A spin-1 Coulomb problem with Rashba coupling, in a Zeeman field

In effective atomic units, H = ½p² + (S_xp_y − S_yp_x) − 0.05S_z − 1/r, with spin-1 matrices S. Enclose E, the lowest level with J_z = L_z + S_z = 0 and even parity in z, in the 3D continuum.

Bounds, including intermediate ones, are rounded outwards (lower ones down, upper ones up). Gaps and percentages come from the printed numbers.

Without the attraction, H₀ has the lowest band ½p² − √(p_y² + p_x² + 0.05²). At its minimum the spin makes an angle with the field whose cosine is 0.05, and the energy is E₀ = −1²/2 − 0.05²/2 = −0.50125.

Absorbing the coupling into a matrix gauge field costs at most (1 + 1)/2, so the diamagnetic inequality gives E ≥ −0.5 − 1 − 0.05 = −1.55. Giving 0.245p² to the attraction puts its lowest level in this sector, n = 1, at −0.5/0.49. Then the band of H₀ − 0.245p² starts at −1²/1.02 − 0.51·0.05²/2 ≥ −0.9811. Together, E ≥ −2.0016. From above, the trial function e^(−λr) with nℓ, m, spin = 1s, 0, 0 has ⟨H⟩ = 0.5λ² − λ, and λ = 1 gives E ≤ −0.5.

To prove E ≥ ε, show that H − ε has no negative eigenvalue. For a share t of the kinetic energy, write H − ε = [t(p² + λ²)/2 − 1/r] + W. The bracket is diagonal in the Sturmians, which are Coulomb functions with the common exponent λ and ⟨1/r⟩ = 1. Its entries are tλn − 1, with n = radial nodes + ℓ + 1, so only the first few are negative. If W ≥ 0, then W ≥ WP(PWP)⁻¹PW for any projector P (Aronszajn), and with P on a few Sturmians that leaves a finite matrix. For one function φ, with w = ⟨s, Wφ⟩ on each Sturmian s, the determinant changes sign, so that one negative eigenvalue is lifted, if ⟨φ, Wφ⟩ + Σw²/(tλn − 1) < 0. Sturmians left out of a table have w = 0.

Take t = 0.39, λ = 1.8 and ε = −1.49. Then the band of H₀ − 0.195p² starts at −1²/1.22 − 0.61·0.05²/2 ≥ −0.82044. That is at least ε + tλ²/2 = −0.8582, so W ≥ 0. For the single Sturmian φ with nℓ, m, spin = 1s, 0, 0, which S_z annihilates,
  Wφ = [1.098/r − 0.13 + (S_xp_y − S_yp_x)]φ.
The table has each operator's element between s and φ at λ = 1. By scaling, w is their sum with the weights −0.13/1.8 ≈ −0.072222 and 1, plus 1.098 for s = φ.
s (nℓ, m, spin) | overlap | S_xp_y − S_yp_x | w | tλn − 1 | w²/(tλn − 1)
1s, 0, 0 | 1 | 0 | 1.026 | −0.298 | −3.532
2s, 0, 0 | −√2/2 | 0 | 0.05107 | 0.404 | 0.0065
2p, 1, −1 | 0 | −√2/2 | −0.7071 | 0.404 | 1.238
2p, −1, +1 | 0 | −√2/2 | −0.7071 | 0.404 | 1.238
The last column and ⟨φ, Wφ⟩ = 1.026 add up to −0.024 < 0. That lifts the bracket's only negative entry, so E ≥ −1.49.

A mixture φ = Σ c·s does better, at t = 0.4, λ = 1.5 and ε = −1.304. Then the band of H₀ − 0.2p² starts at −1²/1.2 − 0.6·0.05²/2 ≥ −0.83409. That covers ε + tλ²/2 = −0.854. With ⟨X⟩ for ⟨s, Xφ⟩ at λ = 1.5,
  w = ⟨s, Wφ⟩ = 0.9·n·c + 0.179⟨1⟩ + ⟨S_xp_y − S_yp_x⟩ − 0.05⟨S_z⟩.
s (nℓ, m, spin) | c | ⟨1⟩ | ⟨S_xp_y − S_yp_x⟩ | ⟨S_z⟩ | w | tλn − 1 | w²/(tλn − 1)
1s, 0, 0 | 20 | 12.862 | −8.4853 | 0 | 11.817 | −0.4 | −349.10
2s, 0, 0 | 1 | −8.0948 | 0 | 0 | 0.35103 | 0.2 | 0.616
2p, 1, −1 | 6 | 8.00000 | −14.1421 | −8.00000 | −1.5101 | 0.2 | 11.402
2p, −1, +1 | 6 | 8.00000 | −14.1421 | 8.00000 | −2.3101 | 0.2 | 26.683
3s, 0, 0 | 0 | −0.81650 | 4.8990 | 0 | 4.7528 | 0.8 | 28.236
3p, 1, −1 | 0 | −4.0000 | −1.0000 | 4.0000 | −1.9160 | 0.8 | 4.5888
3p, −1, +1 | 0 | −4.0000 | −1.0000 | −4.0000 | −1.5160 | 0.8 | 2.8728
3d, 0, 0 | 0 | 0 | −6.9282 | 0 | −6.9282 | 0.8 | 60.000
Here Σ cw = 213.8 and the last column sums to −214.7. Their total is negative, so E ≥ −1.304.

Now P takes all Sturmians with n ≤ N. The upper bound is Rayleigh–Ritz's in the same shells, with its own λ, and both are checked in interval arithmetic.
N | functions | λ | t | lower | upper | gap/binding | seconds, given λ
1 | 1 | 1.7 | 0.42 | −1.47 | −0.50 | 1.3 | 0.009
2 | 4 | 1.6 | 0.38 | −1.294 | −1.125 | 0.23 | 0.009
3 | 8 | 1.6 | 0.357 | −1.238 | −1.199 | 0.054 | 0.01
5 | 21 | 1.6 | 0.35 | −1.22434 | −1.22302 | 0.0018 | 0.01
7 | 40 | 1.6 | 0.35 | −1.223893 | −1.223855 | 5.3e-5 | 0.01
10 | 80 | 1.6 | 0.35 | −1.22388048 | −1.22388033 | 2.1e-7 | 0.02
The binding energy obeys 0.72263033 ≤ E₀ − E ≤ 0.72263048, and relative gaps use its lower end. The earlier lower bounds fall short of the best upper one by 45% (diamagnetic inequality), 108% (shared kinetic energy), 37% (one-function projection) and 11% (mixture).

Perturbation theory from −1/2 adds −1 (ℓ = 1) at second order. Its total, −1.500, is below the best lower bound by 38% of the binding energy.

Keeping only the lowest angular momenta, at N = 7 and the same λ, with t searched afresh:
max ℓ | its weight in ψ at N = 10 (uncertified) | lower | upper
0 | 0.5796 | −1.46 | −0.49
1 | 0.3624 | −1.281 | −1.155
2 | 0.0457 | −1.235 | −1.208
3 | 0.0106 | −1.2257 | −1.2216
4 | 0.0015 | −1.22416 | −1.22344

The best Ritz function's moments (uncertified), with the first trial's in brackets, are ⟨1/r⟩ ≈ 1.19 (1.00), ⟨r⟩ ≈ 1.22 (1.50), ⟨S_xp_y − S_yp_x⟩ ≈ −1.25 (0) and ⟨S_z⟩ ≈ 0.0245 (0).

Other levels, bounded the same way:
sector | level | lower | upper | level − E ≥ | ≤
J_z = 1, even in z | 1 | −1.09212 | −1.09211 | 0.13176 | 0.13178
J_z = 2, even in z | 1 | −0.80482 | −0.80481 | 0.41906 | 0.41908
J_z = −1, even in z | 1 | −1.05663 | −1.05662 | 0.16725 | 0.16727

Varying the Zeeman field:
Zeeman field | E₀ | binding at least | at most
0 | −0.5 | 0.72324 | 0.72329
0.025 | −0.5003 | 0.72308 | 0.72313
0.05 | −0.50125 | 0.72263 | 0.72264
0.1 | −0.505 | 0.72069 | 0.72073
0.2 | −0.52 | 0.71305 | 0.71310